The magnetization curve of a spin-½ Heisenberg strip with four sites, one triangle and one pendant spin per cell

Each cell n ∈ ℤ has spins aₙ, bₙ, cₙ and dₙ of length ½ (ħ = 1), and

H = H₀ − h Sᶻ_total, with H₀ = Σₙ [aₙ·bₙ + aₙ·cₙ + bₙ·cₙ + cₙ·dₙ + cₙ·aₙ₊₁].

Bound M, the ground state's Sᶻ per cell, for h ≥ 0.

Bounds on energies, M and h are rounded outwards (lower ones down, upper ones up). Widths come from the printed bounds.

Let e(h) be the ground-state energy per cell. At h = 1.75, the translates of

K = a₂·b₂ + a₂·c₂ + b₂·c₂ + 0.25 c₁·d₁ + 0.75 c₂·d₂ + 0.75 c₁·a₂ + 0.25 c₂·a₃ − 1.75 aᶻ₂ − 1.75 bᶻ₂ − 0.5 cᶻ₁ − 1.25 cᶻ₂ − 0.5 dᶻ₁ − 1.25 dᶻ₂

add up to H. The lowest sectors of K begin at −2.269 for total Sᶻ = −½ (35 states), −2.901 for ½ (35), −3.0225 for 3/2 (21) and −2.945 for 5/2 (7). So e(1.75) ≥ −3.023.

Below, L ≤ e comes in the same way from clusters of up to ten spins, with the best added operator that cancels between translates. These are separate certificates, which are not printed, and L(1.75) = −2.9956 improves on the bound from K. A matrix-product state with ⟨H₀⟩ ≤ ε and magnetization m (both rounded safely) gives e ≤ U = ε − hm, rounded up. Reversing all spins shows that M ≥ 0 for h > 0. A ground state at h is a trial state at h′, so (h′ − h)M ≤ U(h) − L(h′), and the best h′ on each side gives the last column. A cluster certificate proves M = 2 for h > 2.855.

h | ε | m | U | L | proved M
0 | −1.6322 | 0 | −1.6322 | −1.63227 | within ±0.00036
0.25 | −1.6322 | 0 | −1.6322 | −1.63229 | 0 to 0.46
0.5 | −1.2437 | 1 | −1.7437 | −1.7462 | 0.44 to 1.01
0.75 | −1.2437 | 1 | −1.9937 | −1.9954 | 0.990 to 1.002
1 | −1.2437 | 1 | −2.2437 | −2.2452 | 0.9950 to 1.0026
1.25 | −1.2437 | 1 | −2.4937 | −2.4952 | 0.9966 to 1.0038
1.5 | −1.2437 | 1 | −2.7437 | −2.7453 | 0.9977 to 1.0068
1.75 | −1.2437 | 1 | −2.9937 | −2.9956 | 0.998 to 1.014
2 | −1.2437 | 1 | −3.2437 | −3.2471 | 0.99 to 1.25
2.25 | −0.6219 | 1.2937 | −3.5327 | −3.556 | 1.14 to 1.46
2.5 | −0.2057 | 1.469 | −3.8782 | −3.896 | 1.28 to 1.65
2.75 | 0.4009 | 1.6989 | −4.271 | −4.29 | 1.50 to 1.92
3 | 1.25 | 2 | −4.75 | −4.75 | 2

The trial energy −1.6322 exceeds L(0.25) by at most 0.00009, so M ≤ 0.00009/(0.25 − h) below 0.25. For 0 < h ≤ 0.1875, this keeps M within 0 to 0.0015. The trial state at h = 0 has, averaged over n, ⟨aₙ·bₙ⟩ = −0.657, ⟨aₙ·cₙ⟩ = 0.007, ⟨bₙ·cₙ⟩ = −0.048, ⟨cₙ·dₙ⟩ = −0.650 and ⟨cₙ·aₙ₊₁⟩ = −0.284.

The trial energy −1.2437 − h exceeds L(0.5) by at most 0.0025 and L(2) by at most 0.0034, so 1 − 0.0025/(h − 0.5) ≤ M ≤ 1 + 0.0034/(2 − h) in between. For 0.875 ≤ h ≤ 1.625, this keeps M within 0.993 to 1.010, where 1 is 1/2 of saturation. The trial state at h = 0.5 has, averaged over n, ⟨aᶻₙ⟩ = 0.406, ⟨bᶻₙ⟩ = 0.438, ⟨cᶻₙ⟩ = −0.287, ⟨dᶻₙ⟩ = 0.443, ⟨aₙ·bₙ⟩ = 0.205, ⟨aₙ·cₙ⟩ = −0.286, ⟨bₙ·cₙ⟩ = −0.389, ⟨cₙ·dₙ⟩ = −0.382 and ⟨cₙ·aₙ₊₁⟩ = −0.392.

At h = 1.25, the rows 0.75 and 1.75 give (−1.9954 + 2.4937)/0.5 ≤ M ≤ (−2.4937 + 2.9956)/0.5. That interval depends on the cluster (a run of sites in the order a₁, b₁, c₁, d₁, a₂, …) as follows.

best of up to three clusters of each length, by the sum of both L | L(0.75) | L(1.75) | M(1.25) | width, as a part of saturation | time
a₁…a₂ | −2.047 | −3.148 | 0.89 to 1.31 | 21% | 0.1 s
a₁…b₂ | −2.042 | −3.138 | 0.90 to 1.29 | 20% | 0.1 s
a₁…c₂ | −2.008 | −3.009 | 0.971 to 1.031 | 3.0% | 0.3 s
a₁…d₂ | −2.007 | −3.007 | 0.973 to 1.027 | 2.7% | 0.7 s
c₁…c₃ | −1.9969 | −2.9972 | 0.993 to 1.007 | 0.70% | 2 s
first table (up to 10 spins) | −1.9954 | −2.9956 | 0.9966 to 1.0038 | 0.36% | 9 s

The rounded table can't prove an exactly flat plateau, but it limits how wide one can be. A state of magnetization M has ⟨H₀⟩ ≥ L + hM for every row of the first table. To be a ground state it must lie at or below every trial energy, which is possible only between the fields listed here for chosen values of M.

M | ⟨H₀⟩ ≥ | lowest h | highest h
0 | −1.63227 | 0 | (−1.2437 + 1.63227)/1 ≤ 0.39
1 | −1.2452 | (−1.2452 + 1.6322)/1 ≥ 0.38 | (−0.6219 + 1.2452)/(1.2937 − 1) ≤ 2.13